A heptomino in the magnetic field B = 3

· ■ ■ ·
· ■ ■ ■
■ ■ · ·

These unit squares have the origin at the picture's lower left corner. Bound the lowest eigenvalue λ₁ of the continuum (−i∇ − A)², with curl A = B and hard walls.

Bounds, including that on |A|, are rounded outwards (lower ones down, upper ones up). Percentages come from the printed bounds.

The flux is 3×7/2π = 3.34 quanta. Take A = B(−0.6y + 0.9, 0.4x − 0.6).

hull corner | A/B | squared
(3, 3) | (−0.9, 0.6) | 1.17
(1, 3) | (−0.9, −0.2) | 0.85
(0, 1) | (0.3, −0.6) | 0.45
(0, 0) | (0.9, −0.6) | 1.17
(2, 0) | (0.9, 0.2) | 0.85
(4, 1) | (0.3, 1) | 1.09
(4, 2) | (−0.3, 1) | 1.09

So |A| ≤ 1.09B, and by the triangle inequality no √λₙ moves faster than 1.09 per unit of B. If the bound so carried for level n exceeds Ritz value n − 1, Lehmann–Goerisch restores tight lower bounds below n. Each step thus spends at least one level. At B = 0, where Lehmann–Goerisch starts the chain from Liu's bound on a higher level, 4.4732 ≤ λ₁ ≤ 4.4735. Each row carries one bound to the next field, checks it against the Ritz value below it, and encloses λ₁ there.

at the old B | new B | carried bound | Ritz | λ₁
λ₂₇ ≥ 61.91 | 0.06 | (√61.91 − 0.0654)² ≥ 60.88 | λ₂₆ ≤ 60.13 | 4.473 to 4.474
λ₂₅ ≥ 58.50 | 0.1 | (√58.50 − 0.0436)² ≥ 57.83 | λ₂₄ ≤ 56.74 | 4.473 to 4.475
λ₂₄ ≥ 56.28 | 0.16 | (√56.28 − 0.0654)² ≥ 55.30 | λ₂₃ ≤ 54.31 | 4.474 to 4.476
λ₂₃ ≥ 53.87 | 0.42 | (√53.87 − 0.2834)² ≥ 49.79 | λ₂₂ ≤ 49.51 | 4.485 to 4.486
λ₂₁ ≥ 49.01 | 0.5 | (√49.01 − 0.0872)² ≥ 47.79 | λ₂₀ ≤ 47.41 | 4.490 to 4.492
λ₂₀ ≥ 47.13 | 0.56 | (√47.13 − 0.0654)² ≥ 46.23 | λ₁₉ ≤ 45.79 | 4.495 to 4.496
λ₁₉ ≥ 45.60 | 0.6 | (√45.60 − 0.0436)² ≥ 45.01 | λ₁₈ ≤ 44.69 | 4.498 to 4.499
λ₁₈ ≥ 44.48 | 0.64 | (√44.48 − 0.0436)² ≥ 43.90 | λ₁₇ ≤ 43.49 | 4.501 to 4.503
λ₁₇ ≥ 43.31 | 0.82 | (√43.31 − 0.1962)² ≥ 40.76 | λ₁₆ ≤ 40.31 | 4.520 to 4.521
λ₁₅ ≥ 39.55 | 1.1 | (√39.55 − 0.3052)² ≥ 35.80 | λ₁₄ ≤ 35.61 | 4.557 to 4.559
λ₁₄ ≥ 35.28 | 1.16 | (√35.28 − 0.0654)² ≥ 34.50 | λ₁₃ ≤ 34.13 | 4.567 to 4.568
λ₁₃ ≥ 33.96 | 1.38 | (√33.96 − 0.2398)² ≥ 31.22 | λ₁₂ ≤ 30.98 | 4.606 to 4.607
λ₁₂ ≥ 30.75 | 1.48 | (√30.75 − 0.109)² ≥ 29.55 | λ₁₁ ≤ 29.23 | 4.626 to 4.627
λ₁₁ ≥ 29.18 | 1.68 | (√29.18 − 0.218)² ≥ 26.87 | λ₁₀ ≤ 26.71 | 4.669 to 4.671
λ₁₀ ≥ 26.53 | 1.82 | (√26.53 − 0.1526)² ≥ 24.98 | λ₉ ≤ 24.84 | 4.703 to 4.705
λ₉ ≥ 24.66 | 1.98 | (√24.66 − 0.1744)² ≥ 22.95 | λ₈ ≤ 22.75 | 4.745 to 4.747
λ₈ ≥ 22.69 | 2.36 | (√22.69 − 0.4142)² ≥ 18.91 | λ₇ ≤ 18.69 | 4.859 to 4.860
λ₇ ≥ 18.66 | 2.54 | (√18.66 − 0.1962)² ≥ 17.00 | λ₆ ≤ 16.75 | 4.919 to 4.920
λ₆ ≥ 16.72 | 2.7 | (√16.72 − 0.1744)² ≥ 15.32 | λ₅ ≤ 15.22 | 4.976 to 4.977
λ₅ ≥ 15.15 | 2.96 | (√15.15 − 0.2834)² ≥ 13.02 | λ₄ ≤ 12.94 | 5.075 to 5.077
λ₄ ≥ 12.85 | 3 | (√12.85 − 0.0436)² ≥ 12.53 | λ₃ ≤ 10.42 | 5.09178 to 5.09223

After 21 steps with 1501 quintic functions (13 s), 5.09178 ≤ λ₁ ≤ 5.09223, a width of 0.073% of the magnetic shift, which is about 5.09223 − 4.4732 = 0.61903. Also 8.613 ≤ λ₂ ≤ 8.617 and 10.41 ≤ λ₃ ≤ 10.42. The Landau bound λ₁ ≥ B reaches 59% of λ₁, and the diamagnetic bound, which is the field-free 4.4732, reaches 88%. Uncertified, the field-free state has the position covariance C ≈ [0.163, 0.009; 0.009, 0.163], so its shift B² det C/tr C ≈ 0.731 in the best linear gauge is 1.18 times the true one.